Is there a gap in a qubit chain with the move 101 ↔ 110 ↔ 111?

Each site of an infinite chain has the states |0⟩, |1⟩, and H = Σhᵢ, where hᵢ acts on 3 consecutive sites as P₁ + P₂, with orthogonal projectors on
P₁: |101⟩ − 3|110⟩ + |111⟩
P₂: the span of |001⟩, |010⟩, |011⟩
Bound Δ, the infimum of the positive spectrum over all finite defects and domain walls between zero-energy states.

All bounds are rounded outwards (lower ones down, upper ones up). The percentage width comes from the printed bounds, as does the percentage after “at least”, which is rounded down.

Up to period 3, the repeating pattern on which no term acts is 0.

Upper bounds. H maps a finite defect in such patterns only to other shapes and positions of it, and any positive level among these is at least Δ. A search of hundreds of defects for low levels gave this example:
- …000 1 000… cannot move. On it H = 2.

On 4 sites, h₁+h₂ splits the strings on which it acts into connected classes:
0001 (and 2 more with this spectrum): 1
0010 (and 1 more with this spectrum): 2
0101 0110 0111: [[12,−3,1], [−3,20,−3], [1,−3,12]]/11, eigenvalues 1 (×2), 2
1010 1011 1100 1101 1110 1111: [[12,0,−3,0,1,0], [0,12,0,−3,0,1], [−3,0,9,0,−3,0], [0,−3,0,10,−3,−2], [1,0,−3,−3,10,−3], [0,1,0,−2,−3,2]]/11, characteristic polynomial x(x − 1)(11x² − 22x + 10)(121x² − 242x + 97), eigenvalues 0, (11 − 2√6)/11, (11 − √11)/11, 1, (11 + √11)/11, …

On 5 sites, h₁+h₂+h₃ has these classes:
00001 (and 2 more with this spectrum): 1
00010 (and 5 more with this spectrum): 2
00101 00110 00111: [[23,−3,1], [−3,31,−3], [1,−3,23]]/11, eigenvalues 2 (×2), 3
01010 01011 01100 01101 01110 01111: [[23,0,−3,0,1,0], [0,23,0,−3,0,1], [−3,0,20,0,−3,0], [0,−3,0,21,−3,−2], [1,0,−3,−3,21,−3], [0,1,0,−2,−3,13]]/11, characteristic polynomial (x − 1)(x − 2)(121x² − 484x + 460)(11x² − 44x + 43), eigenvalues 1, (22 − 2√6)/11, (22 − √11)/11, 2, …
the 12 strings connected to 10100: eigenvalues 0.0453, 0.479, 0.740, 0.879, …

A short certificate, checked exactly, is M = 0.55{h₂,h₃} + 0.3{h₃,h₄} + 0.15{h₄,h₅} + 0.4{h₁,h₃} + 0.6{h₃,h₅} + 0.4{h₁,h₄} + 0.6{h₂,h₅} + {h₁,h₅} + ΣᵢΣ_P aᵢ(P) Pᵢ ≥ 0, where h = ΣP:
projector | a₁, a₂, a₃, a₄, a₅ | 1 − Σa
P₁ | 0.03, 0.33, 0.35, 0.1, −0.13 | 0.32
P₂ | 0.01, 0.02, 0, 0.4, 0.25 | 0.32
The anticommutators have total weight 1 at each distance up to 4, as in H², and farther terms commute and have products ≥ 0. So the translates of M add up to at most H² − 0.32H, and Δ ≥ 0.32.

Lower bounds. Let εₘ be the least nonzero level of m consecutive terms with open ends. Terms more than 2 apart commute, so their products are ≥ 0, and ‖h‖ ≤ 1. Squaring the block and adding its translates, as Knabe did, then gives Δ ≥ (mεₘ − 2²)/(m − 2), which no length below makes positive. More flexibly, a semidefinite program makes Σᵢⱼhᵢhⱼ/(m − |i − j|) − γΣhᵢ/m + Y⊗1 − 1⊗Y ≥ 0 on the block, where Y acts on the excited states of m − 1 terms, within each class of strings that they connect. Over all translates Y cancels and only distant products are missing, so H² ≥ γH and Δ ≥ γ.
m | largest matrix | εₘ ≥ | in the class of | unknowns in Y | γ | seconds
3 | 12 | 0.0453 | 10100 | 26 | 0.194 | 0.04
4 | 24 | 0.1058 | 101000 | 114 | 0.349 | 0.08
5 | 48 | 0.1688 | 1010000 | 425 | 0.522 | 0.2
6 | 96 | 0.2321 | 10100000 | 1635 | 0.654 | 2
7 | 192 | 0.2952 | 101000000 | 6407 | 0.781 | 42
8 | 384 | 0.3582 | 1010000000 | – | not run | 0.1

What mattered at m = 6. Each version of that inequality is limited by a worst block state (uncertified), whose products at distance 0, 1, … add up to about the best γ, in units of its energy. With Y = 0 it has 11, 18, 26, 25, 9, 11% of its energy on successive terms, whereas Y forces equal shares.
version | % of its energy in the leading parts of h | products by distance | γ
Y = 0 | P₁: 61, P₂: 39 | 1.000, −0.003, −1.217, 0.077, 0.050, 0.024 | none
no products beyond distance 2 | P₁: 63, P₂: 37 | 1.000, 0.015, −0.765 | 0.249
full | P₁: 65, P₂: 35 | 1.000, 0.029, −0.722, 0.138, 0.118, 0.092 | 0.654

So 0.781 ≤ Δ ≤ 2, a width of 61% of the upper bound. The level ε₈ ≤ 0.3583, with 9, 12, 16, 18, 17, 14, 6, 8% of its energy on successive terms, lies at least 54% below Δ: the ends put it inside the bulk gap.